Where are the electrons of Th⁸¹⁺?

Th⁸¹⁺ (fluorine-like thorium) has 9 electrons and a fixed nucleus, with H = Σᵢ(−½∇ᵢ² − 90/rᵢ) + W (continuum, nonrelativistic, atomic units), where W sums 1/rᵢⱼ over 36 pairs. Let n count the electrons within R of the nucleus. Bound ⟨n⟩ in an exact ground state, of energy E, for R = 0.024, 0.058 and 0.09 bohr.

Bounds are rounded outwards (lower ones down, upper ones up). The gap and percentages come from the printed numbers.

The Hartree–Fock determinant 1s² 2s² 2p⁵ ²P° gives E ≤ −14556. So for any number t, a lower bound L on H + tn gives, in the ground state, t⟨n⟩ ≥ L − E ≥ L + 14556. Smearing the 9 electrons to Gaussians of width s lowers their repulsion, and their difference from a screening charge (charges q shaped like exp(−r²/a²)) has a positive Coulomb energy. Dropping that square gives Onsager's inequality W ≥ Σᵢu(rᵢ) − D, with u(r) = maxₛ[Σq erf(r/√(a² + s²))/r − 1/(√(2π)s)] and D = ΣΣqq′/√(π(a² + a′²)). That leaves independent electrons, whose lowest levels we add up. At t = 0, (q, a) = (1.51, 0.016), (3.48, 0.041), (3.99, 0.074) gives D ≤ 670.24 (the unrounded sum of self-energies near 56.9, 118, 85.8 and cross terms near 135, 89.8, 185). At a few radii, with one term for each Gaussian and the smeared electron's self-energy last, adding the terms as rounded:

r | best s | u(r) | screened charge 90 − ru
0.01 | 0.012 | 79 + 90 + 60 − 33 = 196 | 88.0
0.02 | 0.015 | 61 + 84 + 58 − 27 = 176 | 86.5
0.05 | 0.026 | 29.6 + 59.5 + 50.5 − 15.3 = 124.3 | 83.8
0.1 | 0.049 | 15.0 + 33.9 + 35.5 − 8.1 = 76.3 | 82.4
0.2 | 0.10 | 7.5 + 17.2 + 19.5 − 4.0 = 40.2 | 82.0

Lower bounds on the filled levels of −½∇² − 90/r + u are 1s² −3867.81, 2s² −903.78, 2p⁵ −891.23, so E ≥ −13999.33 − 670.24 ≥ −14670. That gap, 114 or 0.78% of the upper bound's size, gets divided by t, so t can't be small, while a large t distorts the atom.

The term tn is a barrier of radius R for t > 0, which bounds the count from below, and a well for t < 0, which bounds it from above. The screening is refitted each time. The table has the best t of a round series, and, if that gives information, a smaller and a larger one.

R | t | L | count
0.024 | 500 | −13693 | ≥ 1.72
0.024 | 1000 | −12772 | ≥ 1.78
0.024 | 2000 | −11144 | ≥ 1.70
0.024 | −300 | −15286 | ≤ 2.44
0.024 | −700 | −16149 | ≤ 2.28
0.024 | −1500 | −18065 | ≤ 2.34
0.058 | 150 | −13872 | ≥ 4.56
0.058 | 300 | −13148 | ≥ 4.69
0.058 | 700 | −11563 | ≥ 4.27
0.058 | −150 | −15555 | ≤ 6.66
0.058 | −300 | −16515 | ≤ 6.53
0.058 | −700 | −19307 | ≤ 6.79
0.09 | 150 | −13491 | ≥ 7.10
0.09 | 300 | −12387 | ≥ 7.23
0.09 | 700 | −10192 | ≥ 6.23
0.09 | −200 | −16312 | ≤ 8.78
0.09 | −500 | −18867 | ≤ 8.63
0.09 | −1000 | −23215 | ≤ 8.66

For the barrier of height 1000 and radius 0.024, (q, a) = (1.4, 0.017), (3.5, 0.044), (4.08, 0.078) gives D ≤ 620.09 and, per electron, the lower bounds 1s² −3111.26, 2s² −850.40, 2p⁵ −845.55, so H + tn ≥ −12151.07 − 620.09 ≥ −12772. Hence ⟨n⟩ ≥ (−12772 + 14556)/1000 ≥ 1.78.

For the well of depth 700 and radius 0.024, (q, a) = (1.46, 0.015), (3.7, 0.037), (3.81, 0.069) gives D ≤ 732.97 and, per electron, the lower bounds 1s² −4428.42, 2p⁶ −937.73, 2s −932.73, so H + tn ≥ −15415.95 − 732.97 ≥ −16149. Hence ⟨n⟩ ≤ (−16149 + 14556)/(−700) ≤ 2.28.

Taking the best rows, and that the count lies between 0 and 9:

R | subshells with ⟨r⟩ < R | determinant's count | certified count | enclosed charge 90 − ⟨n⟩
0.024 | 1s | 2.00 | 1.78 to 2.28 | 87.72 to 88.22
0.058 | 1s | 5.52 | 4.69 to 6.53 | 83.47 to 85.31
0.09 | 1s 2s 2p | 8.01 | 7.23 to 8.63 | 81.37 to 82.77

The intervals span 25%, 33% and 17% of the determinant's counts. On average at most 1.77 electrons lie beyond 0.09 bohr, and at least 0.37 do.